How much charge puts NaF¹⁹⁺'s 2pπ level at −28.125?

An electron in ℝ³ has H = −½Δ − λ(11/r_A + 9/r_B) in atomic units, with A and B fixed 0.4 apart. 2pπ is the lowest level with axial angular momentum 1. We enclose the coupling λ at which its energy is −28.125.

Bounds are rounded outwards (lower ones down, upper ones up), and the denominator ⟨P·WP⟩ is rounded down. Gaps come from the printed bounds.

Put ξ = (r_A+r_B)/0.4, η = (r_B−r_A)/0.4 and ψ = (x+iy)e^(−1.5ξ)P(ξ,η), with AB along z. Times 2r_Ar_B, the equation becomes LP = λWP, with W = 8ξ + 0.8η ≥ 7.2 and
LP = −(ξ²−1)(P_ξξ − 3P_ξ) − 4ξ(P_ξ − 1.5P) − (1−η²)(P_ηη − 2.25P) + 4ηP_η.
L is symmetric for the weight [(ξ²−1)(1−η²)]e^(−3ξ), under which ξ and η are independent, with ⟨ξ⟩ = 7/4, ⟨ξ²⟩ = 10/3, ⟨ξ³⟩ = 251/36, ⟨ξ⁴⟩ = 145/9, ⟨η²⟩ = 1/5, ⟨η⁴⟩ = 3/35, ⟨η⁶⟩ = 1/21 and ⟨η⁸⟩ = 1/33.

λ is the lowest eigenvalue of this problem, and Temple's bound needs a floor ρ under the second. The values of 1/λ are the eigenvalues of the attraction relative to −½Δ + 28.125. For one charge Z they are (2/15)Z times 1/2 (once), 1/3, 1/4, …, from hydrogen's levels at m = 1. By Weyl's inequality, the sum's second is at most A's second plus B's first. So 1/λ₂ ≤ (22/15)(1/3) + (6/5)(1/2), and ρ = 45/49 will do. Adding the two top ones already gives λ ≥ 3/4.

L acts as
L(1) = 2.25 + 6ξ − 2.25η²,
L(ξη²) = −2ξ − 3η² + 8.25ξη² + 9ξ²η² − 2.25ξη⁴,
L(ξ) = −3 − 1.75ξ + 9ξ² − 2.25ξη²,
L(η) = 6.25η + 6ξη − 2.25η³,
so P = 7 + ξ + η + ξη² has LP = 12.75 + 38.25ξ + 6.25η + 9ξ² + 6ξη − 18.75η² + 6ξη² − 2.25η³ + 9ξ²η² − 2.25ξη⁴ and WP = 56ξ + 5.6η + 8ξ² + 8.8ξη + 0.8η² + 8ξ²η² + 0.8ξη³.
Then ⟨P·LP⟩/⟨P·WP⟩ ≈ 1067.40/1222.70, the mean, is between 0.8729 and 0.873, so λ ≤ 0.873. The residual f = LP − 0.87WP is
12.75 − 10.47ξ + 1.378η + 2.04ξ² − 1.656ξη − 19.446η² + 6ξη² − 2.25η³ + 2.04ξ²η² − 0.696ξη³ − 2.25ξη⁴.
Averaged over η, f² is about 95.890 − 175.99ξ + 131.01ξ² − 45.491ξ³ + 6.1829ξ⁴, and its exact coefficients give ⟨f²⟩ ≤ 7.06. The variance is at most ⟨f²/W⟩/⟨P·WP⟩, and W ≥ 7.2 puts that under 7.06/(7.2×1222.70) ≤ 0.000802. Temple's bound, mean − variance/(ρ − mean), is λ ≥ 0.8729 − 0.000802/(45/49 − 0.873) ≥ 0.855.

Goerisch's device recovers what W ≥ 7.2 wastes: for any polynomial w, ⟨f²/W⟩ ≤ 2⟨fw⟩ − ⟨Ww²⟩ + ⟨(f−Ww)²⟩/7.2. From 0.981 at w = 0, the best w of degrees (0,1) in ξ and η gives 0.790 (λ ≥ 0.8586), (1,2) gives 0.540 (λ ≥ 0.8631), (1,4) gives 0.529 (λ ≥ 0.8633), (2,6) gives 0.476 (λ ≥ 0.8643) and (4,8) gives 0.465 (λ ≥ 0.8645).

At w = 0, dropping any term but the 7 from 7 + ξ + η + ξη² leaves [0.812, 0.875] without ξη², [0.823, 0.875] without ξ and [0.839, 0.875] without η.

Lehmann's method maximizes Temple's bound over all P of given degrees in ξ and η, still with ρ = 45/49. The small w has the same degrees as P, and the large w, which the gap refers to, one more in ξ and two more in η. Each row raises whichever degree turns out to help more.
degrees | λ ≥ (small w) | λ ≥ (large w) | λ ≤ | gap/λ | time
(0,0) | 0.736 | 0.797 | 0.879 | 9.4% | 1 ms
(1,0) | 0.800 | 0.836 | 0.877 | 4.7% | 2 ms
(1,1) | 0.817 | 0.843 | 0.875 | 3.7% | 4 ms
(1,2) | 0.8693 | 0.8705 | 0.8724 | 0.22% | 7 ms
(2,2) | 0.87105 | 0.87159 | 0.87226 | 0.077% | 20 ms
(2,3) | 0.87187 | 0.87203 | 0.87225 | 0.025% | 30 ms
(2,4) | 0.87206 | 0.87213 | 0.87224 | 0.013% | 40 ms
(3,4) | 0.872213 | 0.872222 | 0.872237 | 0.0017% | 70 ms
(4,4) | 0.8722319 | 0.8722338 | 0.8722368 | 0.00034% | 0.1 s

By scaling, charges 11 and 9 at the distance 0.4λ have the energy (−28.125)/λ². By the virial theorem, distance times energy falls as they part, so NaF¹⁹⁺ at 0.4 has 2pπ below (−28.125)/0.872237 ≤ −32.24.